A donor near a hard surface in a strong magnetic field

A unit charge sits at the origin, and the electron is kept to −0.5 < z by a hard wall, with no image forces. In effective atomic units the nonrelativistic electron has H = ½(p + A)² − 500 − 1/r, with A = 500(−y, x, 0), so B = 1000, and the lowest Landau level is at 0. In the 3D continuum, enclose E, the second level with L_z = −2.

Bounds, including those on constants and percentages, are rounded outwards (lower ones down, upper ones up), as are the least and greatest depths. Gaps and percentages come from the printed numbers.

The Landau level n costs 1000n. Let Vₙ(z) be the attraction's element between levels 0 and n. A unit charge at the origin has V₀ = √500·[(3 − 4ζ² + 4ζ⁴)g + 6ζ − 4ζ³]/8, with ζ = √500·|z| and g = √π exp(ζ²) erfc ζ. That peaks at (3/8)√(500π) ≤ 14.87, where (Vₙ/V₀)² = 1/12, 3/128 and 5/512 for n = 1, 2, 3, and falls as 1/|z| − 0.003/|z|³. On n ≥ 1, a computed matrix norm gives 1/r ≤ 0.53n√B, so the attraction uses at most 0.53/√1000 ≤ 0.017 of those levels' cost. Completing the square on them puts E between the second levels of the 1D wells V₀ and
  W = V₀ + Y/0.983,  Y = Σ Vₙχₙ over all n ≥ 1.
Freezing z gives χₙ = Vₙ/(1000n), and Schur's test allows the smoothed χₙ = (1000n + ½p_z²)⁻¹Vₙ, taken on the whole line. The table's Y is summed from unrounded Vₙ.
z | axial attraction | V₀ | V₁ | V₂ | frozen Y | smoothed Y
0 | ∞ | 14.9 | 4.29 | 2.3 | 0.022 | 0.018
0.02 | 50.0 | 14.0 | 3.63 | 1.7 | 0.015 | 0.013
0.04 | 25.0 | 12.4 | 2.55 | 1.0 | 0.0071 | 0.0072
0.08 | 12.5 | 9.22 | 1.14 | 0.29 | 0.0013 | 0.0016
0.16 | 6.25 | 5.65 | 0.288 | 0.033 | 8.4e-5 | 9.8e-5
0.4 | 2.50 | 2.45 | 0.0252 | 6.2e-4 | 6.3e-7 | 6.6e-7
1.6 | 0.625 | 0.624 | 4.21e-4 | 6.9e-7 | 1.8e-10 | 1.8e-10

The nodes of u″ = −q²u, q² = 2(depth + ε), count the levels below ε. Take ε = −0.529 with the frozen W's greatest depth in each step, and ε = −0.183 with V₀'s least. Start from u(−0.5) = 0, and carry q and u′/u unrounded.
z | greatest | q | final u′/u | least | q | final u′/u
−0.5 to −0.16 | 5.67 | 3.21 | 1.67 | 1.97 | 1.89 | 2.52
−0.16 to −0.08 | 9.23 | 4.17 | 0.198 | 5.64 | 3.30 | 1.35
−0.08 to −0.01 | 14.7 | 5.32 | −1.86 | 9.21 | 4.25 | 0.0443
−0.01 to 0.07 | 14.9 | 5.36 | −5.12 | 9.9 | 4.41 | −1.57
0.07 to 0.2 | 9.93 | 4.34 | −31.0 | 4.65 | 2.99 | −3.56
0.2 to 0.7 | 4.68 | 2.88 | 0.653 (after a node) | 1.41 | 1.57 | 4.05 (after a node)
0.7 to 0.9 | 1.43 | 1.34 | 0.250 | 1.1 | 1.35 | 2.01
0.9 to 1.2 | 1.11 | 1.08 | −0.103 | 0.831 | 1.14 | 0.985
1.2 to 1.5 | 0.834 | 0.781 | −0.299 | 0.664 | 0.981 | 0.527
1.5 to 1.8 | 0.667 | 0.525 | −0.420 | 0.553 | 0.860 | 0.258
1.8 to 2.1 | 0.556 | 0.232 | −0.499 | 0.475 | 0.764 | 0.0743
2.1 to 2.6 | 0.477 | 0.322i | −0.595 | 0.384 | 0.634 | −0.129
2.6 to 3.2 | 0.386 | 0.535i | −0.656 | 0.312 | 0.508 | −0.314
3.2 to 4.2 | 0.314 | 0.656i | −0.656 | 0.237 | 0.329 | −0.631
Beyond 4.2 the depths 0.239 and 0 add a node if u′/u < −0.762 and −0.605. With 1 and 2 nodes, −0.529 ≤ E ≤ −0.183.

With fine steps, and χ₁ to χ_N smoothed and used in the trial f(z)(|0⟩ + Σχₙ|n⟩):
N | lower | upper | gap/binding | seconds
0 | −0.29339 | −0.29328 | 0.038% | 0.3
1 | −0.293379 | −0.293326 | 0.018% | 0.3
3 | −0.293379 | −0.293332 | 0.016% | 0.3
10 | −0.293378 | −0.293333 | 0.015% | 0.3
Relative gaps use the electron's binding energy at the best upper bound, 0.293333. The adiabatic approximation, which keeps V₀ alone, has its level between −0.293326 and −0.293281. So the fine steps account for a gap of at most 0.016%, and that approximation misses between 0.0023% and 0.034% of the binding.

The adiabatic state has ⟨V₀⟩ ≈ 0.603, ⟨z⟩ ≈ 2.5 and √⟨z²⟩ ≈ 2.84 (uncertified), and rms distance from the axis √(6/1000) ≈ 0.0775.

Varying the wall's z:
wall's z | lower | upper
1 | −0.0695646 | −0.0695551
0 | −0.122848 | −0.122828
−0.2 | −0.201647 | −0.201613
−0.5 | −0.293378 | −0.293333
−1 | −0.343997 | −0.343941
−2 | −0.404958 | −0.404887